A ground-state bootstrap for a spin-½ chain with XXZ, ZXX and X terms

Each site n ∈ ℤ has a spin ½, with Pauli matrices Xₙ, Yₙ, Zₙ, and

H = Σₙ [XₙXₙ₊₁Zₙ₊₂ + ZₙXₙ₊₁Xₙ₊₂ − Xₙ].

Without a trial state, bound ⟨Xₙ⟩ and the energy per site, e, in every translation-invariant ground state.

Bounds are rounded outwards (lower ones down, upper ones up). Widths and percentages come from the printed bounds.

A ground state is stationary and no local operator A can lower its energy, so ⟨[H, A]⟩ = 0 and ⟨A†[H, A]⟩ ≥ 0. Here

[H, Xₙ] = 2i(Xₙ₋₂Xₙ₋₁Yₙ + YₙXₙ₊₁Xₙ₊₂),
[H, Yₙ] = 2i(−Zₙ − Xₙ₋₂Xₙ₋₁Xₙ + Zₙ₋₂Xₙ₋₁Zₙ + Xₙ₋₁ZₙZₙ₊₁ + Zₙ₋₁ZₙXₙ₊₁ − XₙXₙ₊₁Xₙ₊₂ + ZₙXₙ₊₁Zₙ₊₂),
[H, Zₙ] = 2i(Yₙ − Zₙ₋₂Xₙ₋₁Yₙ − Xₙ₋₁YₙZₙ₊₁ − Zₙ₋₁YₙXₙ₊₁ − YₙXₙ₊₁Zₙ₊₂).

A semidefinite program over locally translation-invariant density matrices on four spins gives only ⟨Xₙ⟩ ≥ −1. Each line adds one equation, or the real part of one inequality, rescaled and with its strings translated to the origin. It was picked for its gain and brevity, from up to 12 violated ones tried at that step. Its value at the previous optimum and the program's new bound follow. Any last steps that gained almost nothing are left out.
- A = Y₁Z₂ + iZ₁Z₂: ⟨4X₁ − 2X₁X₂ + 2Z₁X₂ + 2X₁Z₃ − 5X₁X₂Z₃ − 3Z₁X₂X₃ + 2X₁X₂X₃Z₄⟩ ≥ 2 (was −6.00), and now ⟨Xₙ⟩ ≥ −0.842.
- A = Y₁: ⟨Z₁ + 2X₁X₂X₃ − X₁Z₂Z₃ − 2Z₁X₂Z₃ − Z₁Z₂X₃⟩ = 0 (was −1.17), and now ⟨Xₙ⟩ ≥ −0.768.
- A = Y₁Z₂ + Z₁Y₂: ⟨4X₁ − 2X₁X₂Z₃ − 2Z₁X₂X₃ − Z₁X₂X₄ − X₁X₃Z₄⟩ ≥ 0 (was −0.45), and now ⟨Xₙ⟩ ≥ −0.752.

Starting afresh from ⟨Xₙ⟩ ≤ 1:
- A = X₁Y₂: ⟨X₁Z₂ − Z₁Z₂ + X₁X₃ − Z₁Z₃ + X₁X₂X₃X₄ − X₁X₂Y₃Y₄ − X₁Z₂X₃Z₄⟩ = 0 (was 2.00), and now ⟨Xₙ⟩ ≤ 0.864.
- A = X₁X₂ + Y₁Y₂ + Z₁Z₂: ⟨3X₁X₂Z₃ − 2X₁Z₂X₃ + 3Z₁X₂X₃ − X₁X₂Z₄ − Z₁X₂X₄ − X₁X₃Z₄ − Z₁X₃X₄⟩ ≤ 0 (was 0.36), and now ⟨Xₙ⟩ ≤ 0.858.
- A = Z₁Y₂: ⟨Y₁Y₂ + Z₁X₂ − Z₁Z₂ − Z₁X₂X₃X₄ − Z₁X₂Y₃Y₄ + Z₁Z₂X₃Z₄⟩ = 0 (was −0.22), and now ⟨Xₙ⟩ ≤ 0.854.

Starting afresh from e ≤ 1.906:
- A = Z₁Y₂ + 2iZ₁Z₂: ⟨10X₁ − 4X₁X₂ + 4X₁Z₂ + 4Z₁X₃ − 9X₁X₂Z₃ − 11Z₁X₂X₃ + 4Z₁X₂X₃X₄⟩ ≥ 4 (was −26.63), and now e ≤ 0.364.
- A = Y₁Z₂ − Z₁Y₂ + 2iZ₁Z₂: ⟨4X₁ − 2X₁Z₂ + 2Z₁X₂ + 2X₁Z₃ − 2Z₁X₃ − 6X₁X₂Z₃ − 6Z₁X₂X₃ + Z₁X₂X₄ + X₁X₃Z₄ + 2X₁X₂X₃Z₄ − 2Z₁X₂X₃X₄⟩ ≥ 0 (was −7.16), and now e ≤ 0.091.
- A = Y₂ + X₁Y₂: ⟨2X₁ + 2X₁X₂ − 2X₁Z₂ − 2X₁Z₃ − 2Z₁X₃ − 7X₁X₂Z₃ − 5Z₁X₂X₃ − 2X₁X₂X₃Z₄ − 2X₁Z₂X₃X₄⟩ ≥ 0 (was −5.78), and now e ≤ −0.003.

The state may be averaged over complex conjugation and over the Pauli strings that commute with H, which settles many equations. With the remaining ones that fit the window (for single strings A within it), and the inequalities of all A on k adjacent spins, the bounds are as follows. Widths are those of e, relative to the estimate |e| ≈ 1.74644 from the trial state below.

spins | k | equations | ⟨Xₙ⟩ | e | width / |e| | time
3 | 1 | 1 | −0.780 to 0.877 | −2.237 to 0.286 | 144% | 0.06 s
4 | 2 | 5 | −0.734 to 0.852 | −1.906 to −0.275 | 93% | 0.1 s
5 | 3 | 22 | −0.075 to 0.844 | −1.7674 to −0.775 | 57% | 2 s
6 | 3 | 94 | −0.026 to 0.820 | −1.756 to −0.816 | 54% | 24 s

A matrix-product state of bond dimension 32 has ⟨Xₙ⟩ = 0.8127 and proves e ≤ −1.74644. On five spins:

conditions | ⟨Xₙ⟩
equations only | −0.844 to 0.844
equations, k = 1 | −0.762 to 0.844
equations, k = 2 | −0.463 to 0.844
equations, k = 3 | −0.075 to 0.844
e ≤ −1.74644 only | 0.708 to 0.855
equations, k = 3, e ≤ −1.74644 | 0.745 to 0.821

The interval from commutators, of width 0.919, is 6.3 times wider than the one from the trial energy, of width 0.147. On five spins positivity alone gives e ≥ −1.7697, and commutators raise that to −1.7674, closing about 10% of its gap to −1.74644. Without a trial state, the best bounds are −0.026 ≤ ⟨Xₙ⟩ ≤ 0.820 and −1.756 ≤ e ≤ −0.816. They come from the first table's row for six spins. The programs' certificates are not printed.